Closed-walk bounds for the Γ-matrix Kitaev model on a bond-depleted triangular lattice, K = (2, 3, 3)

Spins 3/2, each with five anticommuting Hermitian matrices Γ that square to 1, sit on an infinite triangular lattice with 1/3 of its bonds removed. Its 2D cell has four sites (A1, A2, B1, B2), and B2(0,1) is B2 shifted by (0,1) cells. Each cell's eight bonds form three symmetry classes:
class 1, K₁ = 2: A1–B1, A1–B2(0,1), A2–B1, A2–B2 (making chains)
class 2, K₂ = 3: A1–A2(1,0), A1–A2(1,1) (making chains)
class 3, K₃ = 3: B1–B2, B1–B2(0,1) (making chains)
A site uses a different Γ for each of its bonds in H = Σ K ΓᵢΓⱼ. Bound the ground-state energy per site, e, without assuming a flux sector.

Bounds are rounded outwards (lower ones down, upper ones up), and any percentage after “over” down. Gaps come from the printed bounds.

Kitaev's mapping turns H into free Majorana fermions with conserved bond signs uᵢⱼ = −uⱼᵢ = ±1. For the best signs, e = −⟨|ε|⟩/2, averaged over the eigenvalues ε of Mᵢⱼ = iKuᵢⱼ. Row sums show |ε| ≤ 10. The moments μₙ = ⟨εⁿ⟩ count closed walks, and odd loops cancel against their reverses. Let w₁, w₂, w₃, w₄, w₅ be the mean product of iu around these loops, from −1 (π flux) to 1:
w₁: A1–B1–B2(0,1)–B1(0,1)–A1(0,1)–A2(1,1), four hexagons a cell
w₂: A1–B2(0,1)–A2(0,1)–B1(0,1)–A1(0,1)–A2(1,1), two hexagons a cell
w₃: A1–A2(1,0)–B2(1,0)–A1(1,−1)–A2(2,0)–A1(1,0)–B2(1,1)–A2(1,1), two octagons a cell
w₄: A1–A2(1,0)–B1(1,0)–B2(1,1)–A2(1,1)–A1(0,1)–B1(0,1)–B2(0,1), two octagons a cell
w₅: A1–B1–B2(0,1)–A2(0,1)–B1(0,1)–B2(0,2)–A1(0,1)–A2(1,1), two octagons a cell
With ΣK² = 26 at A1 and 26 at B1,
  μ₂ = 26
  μ₄ = 1158
  μ₆ = 60356 + 3888w₁ + 864w₂
  μ₈ = 3397510 + 559872w₁ + 130176w₂ + 10368w₃ + 10368w₄ + 10368w₅
  μ₁₀ = 200248956 + 56777760w₁ + 13618080w₂ + 2021760w₃ + 1905120w₄ + 1801440w₅ + 2712240v
where −1 ≤ v ≤ 1 averages the 52 further loops a cell that 10 steps can trace.

Cauchy–Schwarz gives e ≥ −√μ₂/2 ≥ −2.5496. An even polynomial that touches t = |ε| from above at 4 and 8 uses more:
  180224 + 19200t² − 192t⁴ + t⁶ − 110592t = (t − 4)²(t − 8)²(176 + 24t + t²) ≥ 0.
Averaging gives 110592⟨|ε|⟩ ≤ 517444 + 3888w₁ + 864w₂, which is at most 522196, at w₁ = 1 and w₂ = 1. So e ≥ −130549/55296 > −2.3610.

For a trial sector, take u = 1 along each bond as listed, but −1 on A2–B2, A1–A2(1,1) and B1–B2(0,1), repeated in every cell. Then w₁ = 1, w₂ = 1, w₃ = 1, w₄ = −1 and w₅ = −1, and this sector has μ₄ = 1158 and μ₆ = 65108. Hölder's inequality gives e ≤ −√(μ₂³/μ₄)/2 ≤ −1.9479, and polynomials under |ε| of degree 8, 12 and 60 give −2.1992, −2.2745 and −2.3211. An uncertified band sum is −2.3212.

Any even polynomial above |ε| on [0, 10] bounds e from below once every loop is given its worst flux. A linear program picks one of each degree, and Sturm's theorem checks it. The last two columns describe the uncertified optimum, and like the gap they use the loop relations.
degree | loop types | e ≥ | with loop relations | relative gap to −2.3211 | touches at t | w₁, w₂, w₃, w₄
2 | 0 | −2.5496 | −2.5496 | 9.8% | 5.1 | –
4 | 0 | −2.4332 | −2.4332 | 4.8% | 4.4, 10.0 | –
6 | 2 | −2.3556 | −2.3556 | 1.5% | 3.5, 7.8 | 1, 1
8 | 5 | −2.3446 | −2.3431 | 0.95% | 3.2, 7.3, 10.0 | 1, 1, 1, −1
10 | 21 | −2.3344 | −2.3303 | 0.40% | 2.9, 6.0, 8.5 | 1, 1, 1, −1
12 | 85 | −2.3344 | −2.3276 | 0.28% | 2.7, 5.7, 8.2, 10.0 | 1, 1, 1, −1
14 | 364 | −2.3344 | −2.3241 | 0.13% | 2.5, 4.8, 7.2, 8.7 | 1, 1, 1, −1
Two loops of type 1 merge into one of type 3, whose sign is their product. That relation requires 2w₁ − w₃ ≤ 1. Without the relations, the optimum at degree 8 has w₁ = 1 and w₃ = −1, which makes the left side 3.

The best lower bound is the table's entry for degree 14 with loop relations, from a separate polynomial that isn't printed. So −2.3241 ≤ e ≤ −2.3211. At degree 14 with the loop relations, w₁ ≤ 0.92 would force e ≥ −2.3208, so over 96% of those hexagons have zero flux; and w₂ ≤ 0.79 would force e ≥ −2.3210, so over 89% of those hexagons have zero flux; and w₃ ≤ 0.86 would force e ≥ −2.3208, so over 93% of those octagons have zero flux. Only w₁, w₂ and w₃ were tested in this way.